Saturation field of competing exchange on a five-coordinated tetragonal net, J = (1, 1, −2)

Spins 1/2 sit on an infinite five-coordinated tetragonal net. Its 3D cell has eight sites (A1 to A8), and A1(0,0,1) is A1 shifted by (0,0,1) cells. Each cell's 20 bonds form three symmetry classes:
class 1, J₁ = 1: A1–A1(0,0,1), A2–A2(0,0,1), A3–A3(0,0,1), A4–A4(0,0,1), A5–A5(0,0,1), A6–A6(0,0,1), A7–A7(0,0,1), A8–A8(0,0,1) (making chains)
class 2, J₂ = 1: A1–A3, A1–A6, A2–A4, A2–A7, A3–A5, A4–A8, A5–A6, A7–A8 (making squares)
class 3, J₃ = −2: A1–A2, A3–A4(−1,0,−1), A5–A8(−1,−1,0), A6–A7(0,−1,−2) (making dimers)
H = Σ J Sᵢ·Sⱼ − h Σ Sᶻᵢ counts each bond once, with ħ = 1. Bound h*, the least h at which the fully polarized state is a ground state.

Bounds are rounded outwards (lower ones down, upper ones up), and a tiny safety margin can shift even round values. Gaps come from the printed bounds.

Let p₁, p₂, p₃ average the singlet projector Π = 1/4 − S·S by class, and n average ν = 1/2 − Sᶻ. A cell's energy exceeds the polarized state's by −8p₁ − 8p₂ + 8p₃ + 8hn. Since 0 ≤ Πᵢⱼ ≤ νᵢ + νⱼ, and the antiferromagnetic couplings sum to 4 at A1, h* ≤ 4.

Give a magnon, or one flipped spin, the amplitudes u = −3, −3, 1, 1, −3, 4, 4, −3 on A1, A2, A3, A4, A5, A6, A7, A8, changing sign with each step along the third axis. A bond's Π is then (Δu)²/2, and by class Σ(Δu)² is 2 × 2² + 4 × 6² + 2 × 8² = 280, 4 × 4² + 4 × 7² = 260 and 4. So h* ≥ (280 + 260 − 2 × 4)/(2 × 70) = 19/5 = 3.8.

Each of these optimized states lies below the polarized one for h under its entry, by interval arithmetic.
state | h* ≥
one magnon, with Bloch phases (96°, −97°, −167°) per cell | 3.880
16 unentangled spins, repeated by (1,0,0) (0,1,0) (0,0,2), with n = 0.05 | 3.585
two 12-site clusters, repeated by (1,0,1) (0,1,2) (0,0,3), with n = 0.03 | 3.436
two 12-site clusters joined by six 4-site gates, repeated by (1,0,1) (0,1,2) (0,0,3), with n = 0.03 | 3.436
A search for compact bound states of two, three or four magnons found none that beats one magnon.

Spread the coefficients of −8p₁ − 8p₂ + 8p₃ + 8hn over a cluster to make an operator W, perhaps with added terms whose weights cancel over equivalent places. If W ≥ 0, then summing its symmetry copies shows that no state lies below the polarized one, so h* ≤ h. Here are four of 38 clusters tried with tuned weights, each the best trade-off of bound and simplicity in its size range:
I, a square with two of its twelve neighbours: A1, A3, A3(0,0,1), A1(0,0,1), A2, A4(−1,0,0)
II, a square with four of its twelve neighbours: A1, A3, A3(0,0,1), A1(0,0,1), A2, A4(−1,0,0), A2(0,0,1), A4(−1,0,−1)
III, a class-2 square with eight of its twelve neighbours: A1, A3, A5, A6, A1(0,0,−1), A3(0,0,1), A5(0,0,−1), A6(0,0,1), A2, A4(−1,0,−1), A8(−1,−1,0), A7(0,−1,−2)
IV, a square with eight of its twelve neighbours and two further sites: A1, A2, A2(0,0,1), A1(0,0,1), A3, A6, A4(0,0,1), A7(0,0,1), A5, A8(0,0,1), A4, A7, A3(0,0,1), A6(0,0,1)
The table has the best h at which a search by Newton's method certified each, to 0.001, with the number of free weights in brackets.
cluster | sites | equal weights | tuned weights | added pair terms | added three-site terms | gap relative to 3.880 | seconds
I | 6 | 5.469 | 4.001 (2) | none free | none free | 3.1% | 1
II | 8 | 5.237 | 4.001 (5) | 4.001 (11) | 4.001 (27) | 3.1% | 0.9
III | 12 | 6.707 | 4.001 (2) | 4.001 (4) | not run | 3.1% | 3
IV | 14 | 4.262 | 4.001 (7) | 4.001 (23) | not run | 3.1% | 12

At h = 4.01, number the sites of I from 1 to 6 and share out these weights evenly:
Π, class 1, total −8: −8 over 1–4, 2–3
Π, class 2, total −8: −8 over 1–2, 3–4
Π, class 3, total 8: 8 over 1–5, 3–6
ν, total 32.08: 16.08 over 1, 3; 16 over 2, 4; 0 over 5, 6
With 1 to 6 flipped spins, W's lowest levels are 0.013, 0.79, 2.0, 5.3, 17, 32. Interval Cholesky factorization proves W ≥ 0.013 outside the polarized state, where it vanishes, so h* ≤ 4.01. The table's 4.001 comes from a separate certificate at that h, with the weights tuned to seven decimals.

No cluster here improves on the 4 found by hand. So 3.880 ≤ h* ≤ 4.000. No state tried beats the single magnon's 3.880, but the bounds leave room for one.